Relaxation rate of a kinetically constrained spin chain

In equilibrium the sites of an infinite chain independently hold 0 or 1, with probabilities 1/2 and 1/2. Site i is redrawn at rate 1 in the surroundings 0·01, 0·11, 1·01, 1·10 and at rate 2 in the surroundings 0·10, 1·11 (the dot is site i), and is frozen otherwise. Bound the generator's gap Δ.

All bounds are rounded outwards (lower ones down, upper ones up). The percentage width comes from the printed bounds.

Minus the generator is H = Σhᵢ, where hᵢ = g(1 − average over site i), and the rate g depends on the context, which is written with a dot for that site. A site with 11 on its right is always mobile, so that string can spread to free any site, and only constants are invariant.

On 2 free sites (in parentheses) between fixed ones, the nonzero blocks of H are
0(00,01,10,11)01: [[1,−1,0,0], [−1,3,0,−2], [0,0,1,−1], [0,−2,−1,3]]/2, characteristic polynomial x(x − 1)(x² − 3x + 1), eigenvalues 0, (3 − √5)/2, 1, (3 + √5)/2
0(00,01,10,11)10 (and 1 more with this spectrum): [[3,−2,−1,0], [−2,3,0,−1], [−1,0,2,−1], [0,−1,−1,2]]/2, characteristic polynomial x(x − 1)(2x² − 8x + 7), eigenvalues 0, 1, (4 − √2)/2, (4 + √2)/2
0(01,11)00: [[1,−1], [−1,1]], eigenvalues 0, 2
1(00,01,10,11)01: [[1,−1,0,0], [−1,2,0,−1], [0,0,1,−1], [0,−1,−1,2]]/2, characteristic polynomial x(x − 1)(2x² − 4x + 1), eigenvalues 0, (2 − √2)/2, 1, (2 + √2)/2
1(00,01,10,11)10 (and 1 more with this spectrum): [[3,−2,−1,0], [−2,4,0,−2], [−1,0,2,−1], [0,−2,−1,3]]/2, characteristic polynomial x(2x − 3)(2x² − 9x + 8), eigenvalues 0, (9 − √17)/4, 3/2, (9 + √17)/4
1(01,11)00: [[1,−1], [−1,1]]/2, eigenvalues 0, 1

On 3 free sites, the slowest blocks of H are
0(000,001,010,011,100,101,110,111)01: [[1,−1,0,0,0,0,0,0], [−1,4,0,−2,0,−1,0,0], [0,0,3,−1,0,0,−2,0], [0,−2,−1,4,0,0,0,−1], [0,0,0,0,1,−1,0,0], [0,−1,0,0,−1,3,0,−1], [0,0,−2,0,0,0,3,−1], [0,0,0,−1,0,−1,−1,3]]/2, characteristic polynomial x(x − 1)(16x⁶ − 160x⁵ + 608x⁴ − 1096x³ + 948x² − 350x + 45), eigenvalues 0, 0.322, 0.359, 1, 1.46, …
1(000,001,010,011,100,101,110,111)01: [[1,−1,0,0,0,0,0,0], [−1,4,0,−2,0,−1,0,0], [0,0,2,−1,0,0,−1,0], [0,−2,−1,5,0,0,0,−2], [0,0,0,0,1,−1,0,0], [0,−1,0,0,−1,3,0,−1], [0,0,−1,0,0,0,2,−1], [0,0,0,−2,0,−1,−1,4]]/2, characteristic polynomial x(x − 1)(16x⁶ − 160x⁵ + 596x⁴ − 1044x³ + 878x² − 320x + 41), eigenvalues 0, 0.323, 0.367, 1, 1.33, …

Upper bounds. A test function Σₓe^(ikx)uₓ gives Δ ≤ f/S, its Dirichlet form over its variance, per site. Below, [w] is 1 where the string w occurs and 0 elsewhere. For u = [000000] at k = 0, f sums probability × rate × |change|² over one direction of each move that contributes: 00000(1→0)01 1/256 × 1/2 × 4; 00000(1→0)10 1/256 × 1 × 1; 00000(1→0)11 1/256 × 1/2 × 1; 10000(1→0)01 1/256 × 1/2 × 1. S is the Fourier sum of the covariances at all distances. The best few distinct bounds from each length of string, with k the best multiple of π/2 or π/3 for each u:
u | mean | covariance at distance 0, 1, … | k | S | f | Δ ≤
[0] | 1/2 | 1/4 | 0 | 1/4 | 1/4 | 1
[00] | 1/4 | 3/16, 1/16 | 0 | 5/16 | 1/4 | 4/5
[01] | 1/4 | 3/16, −1/16 | π | 5/16 | 1/2 | 8/5
[000] | 1/8 | 7/64, 3/64, 1/64 | 0 | 15/64 | 1/8 | 8/15
[100] | 1/8 | 7/64, −1/64, −1/64 | π/2 | 9/64 | 3/32 | 2/3
[0000] | 1/16 | 15/256, 7/256, 3/256, 1/256 | 0 | 37/256 | 1/16 | 16/37
[00000] | 1/32 | 31/1024, 15/1024, 7/1024, 3/1024, … | 0 | 83/1024 | 1/32 | 32/83
[000000] | 1/64 | 63/4096, 31/4096, 15/4096, 7/4096, … | 0 | 177/4096 | 1/64 | 64/177
Optimizing u on 2, 3, 7, 9 sites (2, 4, 64, 256 parameters, 0.6 s) gives Δ ≤ 0.793, 0.517, 0.282, 0.248 at k = 0, π, π, π.

Lower bounds. Let εₘ be the least nonzero level of m consecutive terms with the worst fixed boundary. Terms more than 2 apart commute, so their products are ≥ 0, and ‖h‖ ≤ 2. Squaring the block and adding its translates, as Knabe did, then gives Δ ≥ (mεₘ − 2² × 2)/(m − 2), which no length below makes positive. More flexibly, a semidefinite program makes Σᵢⱼhᵢhⱼ/(m − |i − j|) − γΣhᵢ/m + Y⊗1 − 1⊗Y ≥ 0 on the block, where Y acts on the excited states of m − 1 terms, within each class of strings that they connect. Over all translates Y cancels and only distant products are missing, so H² ≥ γH and Δ ≥ γ.
m | largest matrix | εₘ ≥ | that boundary | unknowns in Y | γ | seconds
3 | 8 | 0.3221 | 0…01 | 38 | fails (≈ −0.19) | 0.03
4 | 16 | 0.2872 | 1…01 | 182 | 0.0535 | 0.1
5 | 32 | 0.2619 | 1…01 | 790 | 0.135 | 0.5
6 | 64 | 0.2447 | 1…01 | 3286 | 0.153 | 9
7 | 128 | 0.2324 | 1…01 | – | not run | 0.05
8 | 256 | 0.2232 | 1…01 | – | not run | 0.2

What mattered at m = 5. Each version of that inequality is limited by a worst block state (uncertified), whose products at distance 0, 1, … add up to about the best γ, in units of its energy. With Y = 0 it has 12, 11, 28, 12, 37% of its energy on successive terms, whereas Y forces equal shares.
version | % of its energy in the leading contexts | products by distance | γ
Y = 0 | 0·01: 60, 0·10: 15, 1·01: 14, 0·11: 5, the rest: 6 | 1.176, −0.362, −1.050, 0.058, 0.028 | none
no products beyond distance 2 | 0·01: 63, 0·10: 17, 0·11: 13, 1·01: 6, the rest: 1 | 1.176, −0.224, −1.009 | none
full | 0·01: 68, 0·10: 16, 0·11: 14, 1·01: 2, the rest: <1 | 1.155, −0.170, −0.936, 0.053, 0.033 | 0.135

So 0.153 ≤ Δ ≤ 0.248, a width of 38% of the upper bound.